H₂⁺ at a bond length of 4 in a spheroidal cavity, lowest πu state: finding a lower bound with a short, complete proof

An electron moves around two fixed nuclei on the z axis: A, of charge 1, at z = −2, and B, of charge 1, at z = 2. Its distances are a from A and b from B. A hard wall confines it to a + b ≤ 8. E is the lowest level with angular momentum 1 about the z axis. In atomic units, without the constant Coulomb energy between A and B,
  H = −∇²/2 + V, with V = −1/a − 1/b.
A large variational calculation gives a computed E, which guides the searches but is not used in the proofs. The task is to prove a lower bound without a basis set, and to find an upper bound.

Use the prolate spheroidal coordinates λ = (a + b)/4 and μ = (a − b)/4, and let p = λ² − μ², so that 1 ≤ λ ≤ 2, −1 ≤ μ ≤ 1 and V = −λ/p. The lowest state is unique and has no nodes beyond those that its symmetry forces, so it is χ times a function of λ and μ that is even in μ, where χ = x + iy. As ∇²χ = 0, ∇²(χf) = χΔf, where Δf = ∇²f + 2∇χ·∇f/χ. Then
  |∇λ|² = (λ² − 1)/(4p), |∇μ|² = (1 − μ²)/(4p), ∇λ·∇μ = 0, Δλ = λ/p, Δμ = −μ/p.

The local energy of φ = χ exp(−S) is
  W = Hφ/φ = V + ΔS/2 − |∇S|²/2.
For any state ψ of this form, integration by parts gives ⟨ψ|H − W|ψ⟩ = ∫|∇ψ − ψ∇φ/φ|²/2 ≥ 0, so E ≥ inf W (Barta's inequality). Here S must be finite inside the region. It may have cusps, but no kink across a surface, which would add a delta function to W. To be checked by hand, the proof must be short, so allow at most 30 terms in the numerator of W minus a constant, as one fraction in λ and μ. Limits are for ε → 0⁺. Proved bounds are rounded outwards.

A beam search adds simple terms to S one at a time, within that limit, with constants sized from the variational calculation. At each step it keeps up to three forms of S, judged by their gap to the computed E and the length of the numerator, and in all it tries about 110. The steps below retrace the winning form, and show in hindsight that all but the last fall short of the final bound. Each new term is compared with others that are picked afterwards, from those that do clearly worse, or from the best few of those that are too long for the search.

Start with S = αλ + β ln(2 − λ), for which
  W = (α − 2)λ/(2p) − βλ/(2p(2 − λ)) − β(λ² − 1)/(8p(2 − λ)²) − (α − β/(2 − λ))²(λ² − 1)/(8p).
A search over simple configurations finds a few that bound inf W from above.
  At λ = 2 − ε, μ = 1 (at the wall, on the axis, 2.0 from B), ε²W tends to C₁ = −β²/8 − β/8, which must not be negative.
  At λ = 1.4, μ = 1 (on the axis, 0.80 from B), W is W₁ = −α²/8 + 5αβ/12 − 25β²/72 + 35α/48 − 25β/16 − 35/24.
So inf W ≤ W₁ + 2C₁ = −α²/8 + 5αβ/12 − 43β²/72 + 35α/48 − 29β/16 − 35/24 = −397/10368 − (12α − 20β − 35)²/1152 − (36β + 43)²/5184. Whatever the coefficients, that is at most −0.038.

Some candidates for a term γf, with all the coefficients optimized (computed):
  f | terms in the numerator | best γ | inf W
  λ² | 10 | 0.15 | −0.013
  ln(3 + λ + μ) + ln(3 + λ − μ) | 24 | 0.50 | −0.032
  μ⁴/λ² | 24 | −0.044 | −0.033
The winning form has f = λ², for which Δf = (5λ² − 1)/(2p), so that S = αλ + β ln(2 − λ) + γλ² and
  W = γ(λ² − 1)/(4p) + (α − 2)λ/(2p) + γλ²/p − βλ/(2p(2 − λ)) − β(λ² − 1)/(8p(2 − λ)²) − (α + 2γλ − β/(2 − λ))²(λ² − 1)/(8p).
A search over simple configurations finds a few that bound inf W from above.
  At λ = 2 − ε, μ = 0 (at the wall, in the midplane), ε²W tends to C₁ = −3β²/32 − 3β/32, which must not be negative.
  At λ = 1.6, μ = 1 (on the axis, 1.2 from B), W is W₁ = −α²/8 + 5αβ/8 − 4αγ/5 − 25β²/32 + 2βγ − 32γ²/25 + 20α/39 − 2575β/1248 + 295γ/156 − 40/39.
  At λ = 1.2, μ = 1 (on the axis, 0.40 from B), W is W₂ = −α²/8 + 5αβ/16 − 3αγ/5 − 25β²/128 + 3βγ/4 − 18γ²/25 + 15α/11 − 2675β/1408 + 155γ/44 − 30/11.
  At λ = 1, μ = 0 (between A and B, in the midplane), W is W₃ = α/2 − β/2 + γ − 1.
So inf W ≤ 19W₁/30 + 4W₂/15 + W₃/10 + 9C₁/4 = −9α²/80 + 23αβ/48 − 2αγ/3 − 97β²/128 + 22βγ/15 − 376γ²/375 + 19007α/25740 − 1708579β/823680 + 115163γ/51480 − 19007/12870, which is concave. Whatever the coefficients, that is at most −0.0108.

Some candidates for a term δf, with all the coefficients optimized (computed):
  f | terms in the numerator | best δ | inf W
  μ²/(0.3 + μ²) | 38 | −0.010 | −0.0106
  μ² | 13 | −0.0052 | −0.0065
  1/(3 + μ) + 1/(3 − μ) | 38 | −0.072 | −0.0065
  1/λ² | 16 | −0.015 | −0.0119
The winning form has f = μ², for which Δf = (1 − 5μ²)/(2p), so that S = αλ + β ln(2 − λ) + γλ² + δμ².
The optimum has α ≈ 0.680, β ≈ −1.00, γ ≈ 0.155 and δ ≈ −0.00518. To leave room to round the coefficients, aim for E ≥ −0.0066. No short proof of that is found, nor of E ≥ −0.007, so settle for E ≥ −0.0074.

Round the coefficients to fractions one at a time, optimizing the rest again. Repeat with larger denominators, and keep the shortest proof found. With S = 0.68λ − ln(2 − λ) + 0.155λ² − 0.006μ²,
  p(V + 0.0074) = 0.0074λ² − λ − 0.0074μ²
  pΔS/2 = 0.03875(λ² − 1) + 0.34λ + 0.155λ² + 0.5λ/(2 − λ) + 0.125(λ² − 1)/(2 − λ)² + 0.0075μ² − 0.0015
  p|∇S|²/2 = 0.125(0.68 + 0.31λ + 1/(2 − λ))²(λ² − 1) + 0.000018μ²(1 − μ²)
The variables separate, as p(W + 0.0074) = F + G with
  F = 0.03875(λ² − 1) − 0.66λ + 0.1624λ² + 0.5λ/(2 − λ) + 0.125(λ² − 1)/(2 − λ)² − 0.125(0.68 + 0.31λ + 1/(2 − λ))²(λ² − 1)
  G = −0.0015 + 0.000082μ² + 0.000018μ⁴
Numerically, F is lowest near λ = 1.00, at 0.00240, and G near μ = 0.00, at −0.00150. As p > 0, it is enough to prove F ≥ 0.002 and G ≥ −0.002.
Clearing the denominators of F,
  N = 80000(2 − λ)(F − 0.002) = 16328 − 52332λ + 59842λ² − 27061λ³ + 2294λ⁴ + 961λ⁵
Put λ = 2 − v, with 0 ≤ v ≤ 1. Then
  N = 2000 − 12592v + 29412v² − 29731v³ + 11904v⁴ − 961v⁵ = 23(12 − 37v + 26v²)²/2 + 340(1 − 3v + 2v²)²(1 − v) + 528v³(1 − v) + v²(1 − v)²(16 + 399v) + 4 + 33v²/2
Clearing the denominators of G,
  M = 500000(0.002 + G) = 250 + 41μ² + 9μ⁴
Using the symmetry, take 0 ≤ μ ≤ 1. Then no term of M is negative.
In the final forms, every term is a product of squares and of factors that are nonnegative in the allowed ranges, so W ≥ −0.0074 everywhere, and E ≥ −0.0074.

For an upper bound, try ψ = χP, with P equal to (2 − λ) times a polynomial. With the parameters optimized (computed), a constant polynomial gives 0.09021.
For one more term in it, seven candidates are tried. The best, and a few of those that do clearly worse, would give:
  μ⁴: 0.09009
  λ²: 0.00054
  λ: −0.00343
  λ²μ²: 0.07755
  λμ²: 0.08508
Keep λ.
The other six are tried for the next term, and are listed in the same way:
  λμ²: −0.00343
  λ³: −0.00542
  μ⁴: −0.00343
  μ²: −0.00343
  λ²: −0.00545
Keep λ².

Take S = 0 and P = (2 − λ)(49 − 33λ + 6λ²). By the variational principle E ≤ ⟨WP² + |∇P|²/2⟩/⟨P²⟩, where ⟨X⟩ is the mean of X with weight |χ|². Here
  W = V + ΔS/2 − |∇S|²/2 = −λ/p
  P² = 9604 − 22540λ + 22045λ² − 11526λ³ + 3405λ⁴ − 540λ⁵ + 36λ⁶
  |∇P|²/2 = −(13225 − 20700λ − 985λ² + 17460λ³ − 11916λ⁴ + 3240λ⁵ − 324λ⁶)/(8p)
The volume element times |χ|² is proportional to (1 − μ²)(λ² − 1)(λ² − μ²), with μ from 0 to 1 and λ from 1 to 2. Every integrand is then a polynomial.
With the exact means, ⟨P²⟩ ≈ 19.81 and ⟨WP² + |∇P|²/2⟩ ≈ −0.1078, which proves E ≤ −0.00544.

Together, −0.0074 ≤ E ≤ −0.00544, a window of 0.00196.